An electron in an island with two mirror planes and 10 facets

In nm, the crystal is cut out by z ≥ 0, y ≤ 4, z ≤ 3, y + z ≤ 5 and x + y + z ≤ 7, with their images under sign changes of x and y. Bound the lowest eigenvalue λ of the continuum −∇² with hard walls, and the confinement energy 38.1λ/m meV for an effective mass of m = 0.067 electron masses.

Bounds are rounded outwards (lower ones down, upper ones up). Gaps, percentages and energies in meV come from the printed bounds.

facet | copies | corners | area | distance from (0, 0, 2) | copies×area/distance
z = 0 | 1 | (−3, −4, 0), (3, −4, 0), (7, 0, 0), (3, 4, 0), (−3, 4, 0), (−7, 0, 0) | 80 | 2 | 40
y = 4 | 2 | (−3, 4, 0), (−2, 4, 1), (2, 4, 1), (3, 4, 0) | 5 | 4 | 5/2
z = 3 | 1 | (−2, −2, 3), (2, −2, 3), (4, 0, 3), (2, 2, 3), (−2, 2, 3), (−4, 0, 3) | 24 | 1 | 24
y + z = 5 | 2 | (−2, 4, 1), (−2, 2, 3), (2, 2, 3), (2, 4, 1) | 8√2 | 3√2/2 | 32/3
x + y + z = 7 | 4 | (7, 0, 0), (3, 4, 0), (2, 4, 1), (2, 2, 3), (4, 0, 3) | 10√3 | 5√3/3 | 24

The volume is 160/3 + 40/3 + 8 + 16 + 200/3 = 472/3, and a ball of that volume has a lower level (Faber–Krahn), so λ ≥ 0.8799. A trial state that is constant on scaled copies of the surface gives λ ≤ π²Σ(area/distance)/(3×volume) ≈ π²×101.17/(3×157.33), at most 2.116.

The section at height z has the area S = 80 − 16z for 0 ≤ z ≤ 1 and 90 − 28z + 2z² for 1 ≤ z ≤ 3. By Faber–Krahn in the plane it costs at least V = (2.4048255…)²π/S, so the lowest level of −f″ + Vf is a lower bound. With each slab's least V, integrate −f″ + Vf = 1.44f downwards from f(3) = 0:

down to z | largest S | V ≥ | −f′/f
2.8 | 27.28 | 0.665 | 4.95
2.6 | 30.72 | 0.591 | 2.39
2.4 | 34.32 | 0.529 | 1.48
2.2 | 38.08 | 0.477 | 0.992
2 | 42.00 | 0.432 | 0.655
1.8 | 46.08 | 0.394 | 0.391
1.6 | 50.32 | 0.361 | 0.160
1.4 | 54.72 | 0.332 | −0.063
1.2 | 59.28 | 0.306 | −0.297
1 | 64.00 | 0.283 | −0.567
0.8 | 67.20 | 0.270 | −0.909
0.6 | 70.40 | 0.258 | −1.41
0.4 | 73.60 | 0.246 | −2.32
0.2 | 76.80 | 0.236 | −4.84
0 | 80.00 | 0.227 | −309

With no node, λ ≥ 1.44. Among states even under x → −x and y → −y, Liu's Crouzeix–Raviart bound (10220 faces) puts the first two levels above 1.36 and 2.2. Given the second, Lehmann–Goerisch turns each Ritz upper bound into a lower one, here with polynomials on 72 tetrahedra:

degree | functions | lower | upper | gap/upper | time
2 | 86 | 1.43 | 1.59 | 10% | 20 ms
3 | 300 | 1.5340 | 1.5401 | 0.40% | 40 ms
4 | 724 | 1.5375 | 1.5387 | 0.078% | 0.1 s
6 | 2490 | 1.53822 | 1.53838 | 0.010% | 0.5 s

With 1.53822 ≤ λ ≤ 1.53838, the energy is 874.719 to 874.811 meV, of which Faber–Krahn proves 57% and the slices 94%. The lowest level that is odd under x → −x lies in [2.0263, 2.0289], by the same method, so it is 277.4 to 279.1 meV higher. The lowest level that is odd under y → −y lies in [2.3456, 2.3503], by the same method, so it is 459.0 to 461.8 meV higher.